A conformal image of the disc, of degree 11 and with twofold symmetry

The region is the image of |z| < 1 under f = z + z³/4 + 3z⁵/20 + z⁷/14 + z⁹/18 + z¹¹/22. Bound the lowest eigenvalue λ of the continuum −∇² with a hard wall.

Bounds are rounded outwards (lower ones down, upper ones up). Gaps and percentages come from the printed bounds.

Here f′ = 1 + 3z²/4 + 3z⁴/4 + z⁶/2 + z⁸/2 + z¹⁰/2. As (1 − z²)f′ = 1 − z²/4 − z⁶/4 − z¹²/2 has a positive real part, f is close-to-convex and so one-to-one (Kaplan). Pulled back to the disc, with z = r exp(iθ), the problem is −∇²ψ = λ|f′|²ψ. The area is π(1 + 3/16 + 9/80 + 1/28 + 1/36 + 1/44) ≤ 1.38622π, so with j = 2.4048255…, Faber–Krahn gives λ ≥ j²/1.38622 ≥ 4.171. The trial state 1 − r² gives λ ≤ 1/(1/6 + 3/320 + 3/1120 + 1/2016 + 1/3960 + 1/6864) ≤ 5.568. The torsion function solves −∇²w₁ = |f′|² term by term:

source | term of w₁ | ∫source×w₁/π
1 | (1 − r²)/4 | 0.143690
9r⁴/16 | (1 − r⁶)/64 | 0.014195
9r⁸/16 | 9(1 − r¹⁰)/1600 | 0.005843
r¹²/4 | (1 − r¹⁴)/784 | 0.001417
r¹⁶/4 | (1 − r¹⁸)/1296 | 0.000893
r²⁰/4 | (1 − r²²)/1936 | 0.000615
3r²/2 × cos 2θ | (r² − r⁴)/8 × cos 2θ | 0.011577
9r⁶/8 × cos 2θ | 3(r² − r⁸)/160 × cos 2θ | 0.003658
3r¹⁰/4 × cos 2θ | 3(r² − r¹²)/560 × cos 2θ | 0.001349
r¹⁴/2 × cos 2θ | (r² − r¹⁶)/504 × cos 2θ | 0.000572
r¹⁸/2 × cos 2θ | (r² − r²⁰)/792 × cos 2θ | 0.000397
3r⁴/2 × cos 4θ | 3(r⁴ − r⁶)/40 × cos 4θ | 0.002832
3r⁸/4 × cos 4θ | (r⁴ − r¹⁰)/112 × cos 4θ | 0.000782
3r¹²/4 × cos 4θ | (r⁴ − r¹⁴)/240 × cos 4θ | 0.000497
r¹⁶/2 × cos 4θ | (r⁴ − r¹⁸)/616 × cos 4θ | 0.000229
r⁶ × cos 6θ | (r⁶ − r⁸)/28 × cos 6θ | 0.000569
3r¹⁰/4 × cos 6θ | (r⁶ − r¹²)/144 × cos 6θ | 0.000272
3r¹⁴/4 × cos 6θ | 3(r⁶ − r¹⁶)/880 × cos 6θ | 0.000189
r⁸ × cos 8θ | (r⁸ − r¹⁰)/36 × cos 8θ | 0.000233
3r¹²/4 × cos 8θ | (r⁸ − r¹⁴)/176 × cos 8θ | 0.000120
r¹⁰ × cos 10θ | (r¹⁰ − r¹²)/44 × cos 10θ | 0.000086

The last column adds up to m₁ ≤ 0.19002. The disc with the same torsional rigidity πm₁ has a lower level (Kohler-Jobin), so λ ≥ j²/√(8m₁) ≥ 4.6905. Iterate −∇²wₙ₊₁ = |f′|²wₙ exactly, with mₙ = ∫|f′|²wₙ/π and m₀ = area/π. Then wₙ has the energy m₂ₙ₋₁/m₂ₙ, an upper bound, and the variance m₂ₙ₋₂/m₂ₙ − (m₂ₙ₋₁/m₂ₙ)². From below, Payne–Rayner's (∫ψ)² ≥ (4π/λ)∫ψ² gives λ²ⁿ⁺¹ ≥ 4/m₂ₙ, and Temple can use λ₂ ≥ 8.34, twice Faber–Krahn's bound (Krahn–Szegő).

n | m₂ₙ₋₁ | m₂ₙ | variance | Payne–Rayner | Temple | upper | Temple's gap/upper | time so far
1 | 0.19001444 | 0.034754947 | 9.99456 | 4.8642 | 1.988 | 5.468 | 64% | 5 ms
2 | 0.0065934180 | 0.0012615692 | 0.234 | 5.0145 | 5.151 | 5.227 | 1.5% | 40 ms
3 | 0.00024200302 | 4.6462364×10⁻⁵ | 0.0232 | 5.0698 | 5.2011 | 5.2086 | 0.14% | 0.2 s

The best mixtures of the first two, three and four iterates put λ in [5.169, 5.214], [5.20521, 5.20621] and [5.206149, 5.206154]. Against the last upper bound, Faber–Krahn is 20% too low, and Kohler-Jobin 9.9%.